Glauber dynamics of the Ising model with mixed couplings in a field on the rectangular lattice

Every site of the rectangular lattice (each site has 2 horizontal bonds and 2 vertical bonds) has a spin + or −. A configuration's weight has a factor 6/5 per horizontal bond with equal spins, 1/4 per vertical bond with equal spins and 2 per +. At rate 1 each site is redrawn given the rest. Bound the generator's least nonzero decay rate Δ, for all large periodic systems whose sides are multiples of 6 cells.

All bounds and ranges are rounded outwards (lower limits down, upper ones up). The percentage width comes from the printed bounds.

Dobrushin's bound. A one-site difference between two coupled copies heals at rate 1. It spreads to a neighbour no faster than its influence, the total variation by which it changes that neighbour's law. So Δ ≥ 1 − Σ influence. Throughout, outside neighbours are treated as independent, even if shared or adjacent, which only adds cases. A site's law, as one neighbour (the partner) changes, with one row for each value of its odds:
other neighbours | odds +:− without the partner | P(+) if the partner is +, − | influence (decimals rounded up)
horizontal bond:
horizontal +, vertical ++ | 3:20 | 9/59, 1/9 | 22/531
horizontal +, vertical +− | 12:5 | 72/97, 2/3 | 22/291
horizontal +, vertical −− | 192:5 | 1152/1177, 32/33 | 32/3531
horizontal −, vertical ++ | 5:48 | 1/9, 25/313 | 88/2817
horizontal −, vertical +− | 5:3 | 2/3, 25/43 | 11/129
horizontal −, vertical −− | 80:3 | 32/33, 200/209 | 8/627
vertical bond:
horizontal ++, vertical + | 18:25 | 9/59, 72/97 | 3375/5723
horizontal ++, vertical − | 288:25 | 72/97, 1152/1177 | 0.2365
horizontal +−, vertical + | 1:2 | 1/9, 2/3 | 5/9
horizontal +−, vertical − | 8:1 | 2/3, 32/33 | 10/33
horizontal −−, vertical + | 25:72 | 25/313, 25/43 | 0.5016
horizontal −−, vertical − | 50:9 | 25/43, 200/209 | 3375/8987
With the largest influences rounded up, 1 − (2·11/129 + 2·0.5898) is about −0.35, so it fails.

Pairs. Minus the generator is a sum H of projectors hₓ = 1 − (conditional average over site x), which commute unless adjacent, so H² ≥ H + Σ{h,h′} over bonds. Also {h,h′} ≥ −c(h + h′), with c the two sites' maximal correlation given the rest. The largest distinct values:
bond | their odds without each other | joint weights | c²
horizontal | 5:3, 5:3 | [[50,25], [25,18]] | 275²/(75·43·75·43) = 121/16641
vertical | 18:25, 18:25 | [[324,1800], [1800,625]] | 3037500²/(2124·2425·2124·2425) = 0.3478
So the largest c on each bond equals the largest influence, and this gains nothing on Dobrushin.

Clusters. A semidefinite program shares the products in H² among the bonds and the connected sets of k sites, so that each set's Σb{h,h′} + Σah is ≥ 0 for every boundary. Then Δ ≥ 1 − Σa, summed over the sets that contain a site.
k | shapes | boundary cases | Δ ≥ (each a constant) | Δ ≥ (each a depends on the neighbours) | unknowns in the latter | seconds
2 | 2 | 42 | fails (≈ −0.35) | fails (≈ −0.039) | 24 | 0.02
3 | 3 | 312 | fails (≈ −0.16) | fails (≈ −0.0062) | 113 | 0.3
4 | 9 | 2428 | fails (≈ −0.058) | 0.0154 | 359 | 23
Without the positive products of non-neighbours, k = 4 gives none.

Upper bound. Δ ≤ ⟨H²⟩/⟨H⟩ for any test function. Take Σεₓuₓ, with u = 1, −1 on +, − and ε changing sign across vertical bonds only. With dₓ = hₓuₓ, the ratio is 1 + 2Σ_bonds Re(ε*ε′)⟨dd′⟩/Σ_sites |ε|²⟨d²⟩. Each average lies between its extremes over all boundary conditions of a surrounding patch:
patch | ⟨d²⟩ | ⟨dd′⟩ horizontal | ⟨dd′⟩ vertical | Δ ≤
8 sites (0.02 s) | 0.24 to 0.626 | −0.0366 to −0.0059 | 0.124 to 0.313 | 0.585
10 sites (0.02 s) | 0.248 to 0.603 | −0.0352 to −0.0062 | 0.126 to 0.305 | 0.562
14 sites (0.03 s) | 0.287 to 0.533 | −0.0314 to −0.0077 | 0.136 to 0.299 | 0.461
20 sites (0.5 s) | 0.298 to 0.522 | −0.0256 to −0.009 | 0.151 to 0.253 | 0.387
Per cell, the last is 1 + (−2·0.009 − 2·0.151)/(0.522). So 0.0154 ≤ Δ ≤ 0.387, a width of 96% of the upper bound.